Beyond T2 with three-electron density matrices: hydrazoic acid (HNNN) with N2–N3 at 2.3 Å, (6e, 6o)

The model geometry is planar Cs, with these bond lengths in Å: N1–N2 1.23; N2–N3 1.13; N1–H 0.99. Angles: N1–N2–N3 180°, H–N1–N2 116°. From there N2–N3 is set to 2.3 Å, the pieces moving rigidly. H is the Coulomb Hamiltonian of 6 electrons in the 6 natural orbitals of a ¹A′ CASSCF/cc-pVDZ solution, with 8 inner orbitals (7 a′, 1 a″) kept full. This finite model is defined by its integrals in double precision, and its lower bounds say nothing about the continuum.

Orbitals (Cs labels; main atomic weights):
1 (a′): on N2; N2 2s 60%, N2 2p 37%
2 (a″): N3 2pπ
3 (a′): in-plane π(N2–N3); N3 2p 50%, N2 2p 41%
4 (a′): in-plane π*(N2–N3); N3 2p 50%, N2 2p 42%
5 (a′): N3 2p
6 (a″): π*(N1–N2); N2 2p 48%, N1 2p 34%, non-valence 17%

The determinant Φ with occupations |222000⟩ lies at −163.4908 hartree. E is H's lowest singlet eigenvalue, in millihartree (mEh) from there, and −E will be called the correlation energy. How much of the gap that the two-electron conditions leave do the four three-electron conditions close, and which of them matter?

Energy bounds are rounded outwards (lower ones down, upper ones up). The gaps and percentages that follow come from the printed numbers, except the last sentence's shares, which are rounded to add up to 100%.

⟨H⟩ is linear in the one- and two-electron density matrices (the moments), so its minimum under conditions that every state obeys is a lower bound, here certified in interval arithmetic. The minimizing moments are called the optimum. With annihilators a, occupations n = a†a and their total N, ⟨B†B⟩ ≥ 0 for any linear combination B of monomials aa (D), a†a† (Q) or a†a (G). For aaa (T1) or a†aa (T2), the three-electron terms cancel in ⟨B†B + BB†⟩ ≥ 0. The moments are spin-invariant, and obey the sum rules ⟨X(N − 6)⟩ = ⟨XS_z⟩ = 0 for X = 1 or a†a.

Full CI (95 ¹A′ functions) gives a state Ψ with the leading weights |222000⟩ 0.449, |220200⟩ 0.296, |202020⟩ 0.145, |200220⟩ 0.10, |022002⟩ 0.0027, |020202⟩ 0.0018. With such a weight, Φ may lie well above the Hartree–Fock determinant, which would make relative gaps look smaller. Another singlet lies only about 4.4 mEh higher, so an optimum may resemble a mixture of states more than Ψ. Ψ proves E ≤ −214.6660 and is numerically exact, so a lower bound's gap to that is its own slack. With two-electron moments alone:
conditions | E ≥ | gap | gap over −E | seconds
DQG | −220.60 | 5.934 | 2.8% | 0.07
DQG+T1 | −216.004 | 1.338 | 0.62% | 0.2
DQG+T1+T2 | −214.970 | 0.304 | 0.14% | 0.7

T1 and T2 each ask only that a sum of two squares be positive. With three-electron moments as further unknowns, each square can be held positive alone: ⟨B†B⟩ ≥ 0 for B of type aaa (D3) and a†a†a† (Q3), which add up to T1, and a†aa (E3) and a†a†a (F3), which add up to T2. The sum rules, now also with X = a†a†aa, tie the 20 electron triples to the 15 pairs. The unknowns grow from 204 to 1,579, and the new conditions are matrices of these sizes, by spatial symmetry.
operators | a′ | a″
D3, Q3, spin 1/2 | 36 | 34
D3, Q3, spin 3/2 | 8 | 12
E3, F3, spin 1/2 | 112 | 104
E3, F3, spin 3/2 | 44 | 46

Each line below adds some of them to DQG+T1+T2. An eigenvalue is the least value of a condition's mean square over B with coefficients of norm 1, and the last column has those below −10⁻⁵ of the conditions left out, at the optimum found. That optimum is uncertified. Its three-electron moments do not enter ⟨H⟩ and need not be unique, so one violated inequality can sometimes be mended at no cost, even where the whole condition cannot.
added | E ≥ | gap over −E | share of the DQG+T1+T2 gap closed | seconds | eigenvalues
D3 and Q3 | −214.962 | 0.14% | 2.6% | 3.6 | E3 −0.0059, F3 −0.0056
E3 | −214.8591 | 0.090% | 36% | 5.0 | D3 −0.00006, Q3 −0.0046, F3 −0.0046
F3 | −214.7778 | 0.052% | 63% | 4.8 | D3 −0.0027, Q3 −0.00009, E3 −0.0029
E3 and F3 | −214.7095 | 0.020% | 86% | 5.9 | D3 −0.00002, Q3 −0.00003
all four | −214.7056 | 0.018% | 87% | 6.4 | –

With D3 and Q3, the optimum violates E3, for example on orbitals 1 [on N2], 2 [N3 2pπ], 3 [in-plane π(N2–N3)], 5 [N3 2p] and 6 [π*(N1–N2)]. Take B₁ = a†₃↓a₃↑a₂↑ and B₂ = a†₁↓a₆↑a₅↑.
rounded mean of | Ψ | optimum
B₁†B₁ = n₂↑n₃↑(1−n₃↓) = n₂↑n₃↑ − n₂↑n₃↑n₃↓ | 0.0006 | 0.0012
B₂†B₂ = (1−n₁↓)n₅↑n₆↑ | 0.0016 | 0.0012
B₁†B₂ = a†₂↑a†₃↑a₃↓a†₁↓a₆↑a₅↑ = −a†₁↓a†₂↑a†₃↑a₆↑a₅↑a₃↓ | 0.0000 | −0.0026
In the last column the cross term's size exceeds the Cauchy–Schwarz limit √(0.0012×0.0012) = 0.0012. For B = B₁ + B₂, ⟨B†B⟩ = 0.0012 + 0.0012 − 2×0.0026 = −0.0028, against 0.0022 in Ψ. T2 lets this pass, because the optimum's ⟨BB†⟩ is about 0.75, which makes up for it. Imposing this 2×2 block alone gains next to nothing.

With E3, the optimum violates Q3, for example on orbitals 1 [on N2], 2 [N3 2pπ], 3 [in-plane π(N2–N3)], 4 [in-plane π*(N2–N3)] and 5 [N3 2p]. Take B₁ = a†₄↑a†₅↑a†₅↓, B₂ = a†₂↑a†₂↓a†₄↑ and B₃ = a†₁↑a†₁↓a†₃↑.
rounded mean of | Ψ | optimum
B₁†B₁ = (1−n₄↑)(1−n₅↑)(1−n₅↓) = 1 − n₄↑ − n₅↑ − n₅↓ + n₄↑n₅↑ + n₄↑n₅↓ + n₅↑n₅↓ − n₄↑n₅↑n₅↓ | 0.4519 | 0.4510
B₂†B₂ = (1−n₂↑)(1−n₂↓)(1−n₄↑) | 0.1468 | 0.1464
B₃†B₃ = (1−n₁↑)(1−n₁↓)(1−n₃↑) | 0.0025 | 0.0025
B₁†B₂ = (1−n₄↑)a†₂↑a†₂↓a₅↓a₅↑ | −0.2571 | −0.2562
B₁†B₃ = a₅↓a₅↑a₄↑a†₁↑a†₁↓a†₃↑ = −a†₁↑a†₁↓a†₃↑a₅↓a₅↑a₄↑ | 0.0006 | 0.0039
B₂†B₃ = a₄↑a₂↓a₂↑a†₁↑a†₁↓a†₃↑ = −a†₁↑a†₁↓a†₃↑a₄↑a₂↓a₂↑ | −0.0004 | −0.0064
For B = B₁ + 2B₂ + 2B₃, the last column gives ⟨B†B⟩ = 0.4510 + 4×0.1464 + 4×0.0025 − 4×0.2562 + 4×0.0039 − 8×0.0064 = −0.0138, against 0.0199 in Ψ. T1 lets this pass, because the optimum's ⟨BB†⟩ is about 3.0, which makes up for it. Imposing this 3×3 block alone gives E ≥ −214.8583, closing 0.4% of the gap of that rung.

With F3, the optimum violates E3, for example on orbitals 1 [on N2], 2 [N3 2pπ], 4 [in-plane π*(N2–N3)], 5 [N3 2p] and 6 [π*(N1–N2)]. Take B₁ = a†₄↓a₁↓a₁↑, B₂ = a†₄↓a₂↓a₂↑, B₃ = a†₄↓a₅↓a₅↑ and B₄ = a†₄↓a₆↓a₆↑.
rounded mean of | Ψ | optimum
B₁†B₁ = n₁↑n₁↓(1−n₄↓) = n₁↑n₁↓ − n₁↑n₁↓n₄↓ | 0.5952 | 0.5954
B₂†B₂ = n₂↑n₂↓(1−n₄↓) | 0.4528 | 0.4526
B₃†B₃ = (1−n₄↓)n₅↑n₅↓ | 0.1463 | 0.1461
B₄†B₄ = (1−n₄↓)n₆↑n₆↓ | 0.0038 | 0.0038
B₁†B₂ = (1−n₄↓)a†₁↑a†₁↓a₂↓a₂↑ | 0.0023 | 0.0025
B₁†B₃ = (1−n₄↓)a†₁↑a†₁↓a₅↓a₅↑ | −0.0041 | −0.0044
B₁†B₄ = (1−n₄↓)a†₁↑a†₁↓a₆↓a₆↑ | −0.0467 | −0.0467
B₂†B₃ = (1−n₄↓)a†₂↑a†₂↓a₅↓a₅↑ | −0.2571 | −0.2565
B₂†B₄ = (1−n₄↓)a†₂↑a†₂↓a₆↓a₆↑ | 0.0004 | 0.0022
B₃†B₄ = (1−n₄↓)a†₅↑a†₅↓a₆↓a₆↑ | 0.0001 | −0.0031
For B = B₁ + 4B₂ + 7B₃ + 9B₄, the last column gives ⟨B†B⟩ = 0.5954 + 16×0.4526 + 49×0.1461 + 81×0.0038 + 8×0.0025 − 14×0.0044 − 18×0.0467 − 56×0.2565 + 72×0.0022 − 126×0.0031 = −0.1747, against 0.0807 in Ψ. T2 lets this pass, because the optimum's ⟨BB†⟩ is about 38, which makes up for it. Imposing this 4×4 block alone gives E ≥ −214.7775, closing 0.3% of the gap of that rung.

The optima can be compared with Ψ. In this selection, n with no arrow counts both spins.
rounded mean of | Ψ | all four | DQG+T1+T2 | DQG
n₁ | 1.986 | 1.986 | 1.985 | 1.976
n₂ | 1.504 | 1.504 | 1.500 | 1.485
n₃ | 1.200 | 1.200 | 1.205 | 1.255
n₄ | 0.800 | 0.800 | 0.797 | 0.774
n₅ | 0.497 | 0.497 | 0.500 | 0.488
n₆ | 0.013 | 0.013 | 0.014 | 0.022
a†₄↑a†₄↓a₃↓a₃↑ | −0.488 | −0.488 | −0.484 | −0.435
a†₅↑a†₅↓a₂↓a₂↑ | −0.430 | −0.429 | −0.427 | −0.379
a†₆↑a†₆↓a₁↓a₁↑ | −0.078 | −0.078 | −0.078 | −0.099

So −214.7056 ≤ E ≤ −214.6660. The three-electron conditions divide the gap by about 0.304/0.0396 = 7.7, for 9.1 times the run time. What is left is the sum of the certificate's squares in Ψ. In the one found, before rounding, F3 holds 44%, E3 holds 42%, Q3 holds 10% and D3 holds 4%.